The anatomy of a DQG certificate for MgF at 2.6 Å, (9e, 8o)

The bond is stretched from 1.77 to 2.6 Å. H is the Coulomb Hamiltonian of 9 electrons in the 8 natural orbitals of a ²A₁ CASSCF/cc-pVDZ solution, with 6 inner orbitals (4 a₁, 1 b₁, 1 b₂) kept full. This finite model is defined by its integrals in double precision, and its lower bounds say nothing about the continuum.

Orbitals (C2v labels; main atomic weights; outer means beyond the valence shells):
1 (a₁): F 2sσ
2 (b₁), 3 (b₂): F 2pπ
4 (a₁): σ on F; F 2p 84%, Mg 3s 9%
5 (a₁): σ on Mg; Mg 3s 80%, Mg 3p 14%
6 (a₁): partly outer F pσ
7 (b₁), 8 (b₂): outer F pπ

The determinant Φ with occupations |22221000⟩ and unpaired spins up lies at −299.0024 hartree. E is H's lowest doublet eigenvalue, in millihartree (mEh) from there, and −E will be called the correlation energy. Which spin and symmetry blocks of the D, Q and G conditions carry the lower bound, and which squares hold its slack?

Energy bounds are rounded outwards (lower ones down, upper ones up). The gaps and percentages that follow come from the printed numbers, except the channels' shares in Φ and Ψ, which are rounded to add up to 100%.

⟨H⟩ is linear in the one- and two-electron density matrices (the moments), so its minimum under conditions that every state obeys is a lower bound, here certified in interval arithmetic. The minimizing moments are called the optimum. With annihilators a, occupations n = a†a and their total N, ⟨B†B⟩ ≥ 0 for any linear combination B of monomials aa (D), a†a† (Q) or a†a (G). For aaa (T1) or a†aa (T2), the three-electron terms cancel in ⟨B†B + BB†⟩ ≥ 0. T2′ is ⟨B†B + CC†⟩ ≥ 0, where C is of type a†aa and B adds single annihilators to it. The moments are averaged over the doublet (Φ's and Ψ's below, too), and obey the sum rules ⟨S²⟩ = 3/4 and ⟨X(N − 9)⟩ = 0 for X = 1 or a†a. So the 9 electrons form 12 singlet and 24 triplet pairs, and the 7 holes 15/2 and 27/2. The singlet operators are P(p,q) = (a_p↑a_q↓ + a_q↑a_p↓)/√2, P(p,p) = a_p↑a_p↓ and C(p,q) = (a†_p↑a_q↑ + a†_p↓a_q↓)/√2, and the triplets are represented by R(p,q) = a_p↑a_q↑ and M(p,q) = a†_p↑a_q↓. Each condition thus splits into a singlet and a triplet channel, which are matrices with a row for each operator.

Full CI (616 ²A₁ functions) gives a state Ψ with the leading weights |22221000⟩ 0.967, |22201200⟩ 0.0064, |21211110⟩ 0.0058, |22111101⟩ 0.0058, |21121011⟩ 0.0048, |20221020⟩ 0.0028 and occupations 1.999, 1.982, 1.982, 1.970, 1.002, 0.029, 0.018, 0.018. Ψ proves E ≤ −104.957 and is numerically exact, so a lower bound's gap to that is its own slack. DQG gives E ≥ −112.30 in 0.1 s, a gap of 7.343 mEh, or 7.0% of the correlation energy.

The multipliers found write H − L = Σ w B†B, with L the bound and w ≥ 0 in mEh, up to the sum rules and the spin average. So in Φ the squares add up to −L = 112.3 mEh. These are the largest, with the leading terms of each normalized B (all such details are uncertified).
block | terms of B that annihilate Φ | its other terms | w | ⟨B†B⟩ in Φ | product
G singlet A₁ | 0.56 C(2,7) + 0.56 C(3,8) + 0.46 C(4,6) + … | 0.28 C(5,5) + 0.13 C(6,4) + 0.11 C(7,2) + 0.11 C(8,3) − 0.06 C(5,4) + … | 2062 | 0.043 | 88.7
G triplet A₁ | 0.56 M(2,7) + 0.56 M(3,8) + 0.41 M(4,6) + … | −0.06 M(6,4) − 0.05 M(7,2) − 0.05 M(8,3) + 0.02 M(5,4) + 0.02 M(6,1) + … | 1047 | 0.0084 | 8.79
Q singlet A₁ | 0.95 P†(1,1) + 0.18 P†(1,6) + … | 0.03 P†(7,7) + 0.03 P†(8,8) + 0.03 P†(6,6) − 0.02 P†(5,6) | 1821 | 0.0022 | 4.01
D singlet A₁ | 0.64 P(7,7) + 0.64 P(8,8) + 0.40 P(6,6) + … | 0.05 P(4,4) + 0.05 P(2,2) + 0.05 P(3,3) + 0.03 P(1,1) + … | 350 | 0.0078 | 2.73
That is 93% of the sum.

In Ψ they add up to the gap, and the bound would be exact if every B annihilated Ψ. These are the largest there.
block | terms of B that annihilate Φ | its other terms | w | ⟨B†B⟩ in Ψ | product
G singlet A₁ | 0.56 C(2,7) + 0.56 C(3,8) + 0.46 C(4,6) + … | 0.28 C(5,5) + 0.13 C(6,4) + 0.11 C(7,2) + 0.11 C(8,3) − 0.06 C(5,4) + … | 2062 | 0.00034 | 0.701
Q singlet A₁ | 0.95 P†(1,1) + 0.18 P†(1,6) + … | 0.03 P†(7,7) + 0.03 P†(8,8) + 0.03 P†(6,6) − 0.02 P†(5,6) | 1821 | 0.00027 | 0.492
G triplet A₁ | 0.47 M(6,6) + 0.45 M(7,7) + 0.45 M(8,8) + … | 0.03 M(6,4) − 0.02 M(5,4) − 0.01 M(5,5) + 0.01 M(6,5) + … | 521 | 0.00079 | 0.412
D triplet A₁ | 0.83 R(4,6) + 0.41 R(5,6) − 0.28 R(2,7) + … | none above 0.01 | 419 | 0.00097 | 0.406
That is 27% of the sum.

Each channel's share of those two sums, over all its squares before rounding, and the bound without it:
channel | rows | in Φ | in Ψ | E ≥ without it | factor on the gap
D singlet | 36 | 2% | 5% | −114.65 | ×1.32
D triplet | 28 | < 1% | 24% | −121.40 | ×2.24
Q singlet | 36 | 8% | 16% | −161.7 | ×7.73
Q triplet | 28 | 1% | 2% | −112.83 | ×1.07
G singlet | 64 | 79% | 35% | −703 | ×81.4
G triplet | 64 | 10% | 18% | −122.34 | ×2.37

Without the G singlet, the optimum violates G, for example on orbitals 7, 8 [outer F pπ]. For B = a†₇↑a₈↑, B†B = (1−n₇↑)n₈↑ = n₈↑ − n₇↑n₈↑ has the mean 0.008 in Ψ, but −0.014 in that optimum.

Without the Q singlet, the optimum violates Q, for example on orbital 5 [σ on Mg]. For B = a†₅↑a†₅↓, B†B = (1−n₅↑)(1−n₅↓) = 1 − n₅↑ − n₅↓ + n₅↑n₅↓ has the mean 0.001 in Ψ, but −0.104 in that optimum.

Without the G triplet, the optimum violates G, for example on orbital 1 [F 2sσ]. For B = a†₁↑a₁↓, B†B = (1−n₁↑)n₁↓ = n₁↓ − n₁↑n₁↓ has the rounded mean 0.000 in Ψ, but −0.003 in that optimum.

Without the D triplet, the optimum violates D, for example on orbitals 2 [F 2pπ] and 7 [outer F pπ]. For B = a₇↑a₂↑, B†B = n₂↑n₇↑ has the rounded mean 0.000 in Ψ, but −0.003 in that optimum.

Without the D singlet, the optimum violates D, for example on orbitals 5 [σ on Mg] and 6 [partly outer F pσ]. Take B₁ = a₅↓a₅↑ and B₂ = a₆↓a₆↑.
rounded mean of | Ψ | optimum
B₁†B₁ = n₅↑n₅↓ | 0.003 | 0.018
B₂†B₂ = n₆↑n₆↓ | 0.007 | 0.011
B₁†B₂ = a†₅↑a†₅↓a₆↓a₆↑ | 0.000 | −0.026
In the last column the cross term's size exceeds the Cauchy–Schwarz limit √(0.018×0.011) = 0.014. For B = B₁ + B₂, ⟨B†B⟩ = 0.018 + 0.011 − 2×0.026 = −0.023, against 0.010 in Ψ.

Dropping a single symmetry block of G gives these lower bounds, and factors on the gap.
symmetry | rows | singlet | triplet
A₁ | 24 | −698 (×80.8) | −122.05 (×2.33)
A₂ | 8 | −114.96 (×1.36) | −112.32 (×1.00)
B₁ | 16 | −115.37 (×1.42) | −112.33 (×1.00)
B₂ | 16 | −115.37 (×1.42) | −112.33 (×1.00)

Adding three-index channels to DQG, one at a time:
added | rows | E ≥ | gap closed | seconds
T1 doublet | 168 | −107.86 | 60% | 0.3
T1 quartet | 56 | −109.93 | 32% | 0.2
T2′ doublet | 520 | −105.242 | 96% | 1.2
T2′ quartet | 224 | −107.88 | 60% | 0.3
all four | 968 | −105.239 | 96% | 1.9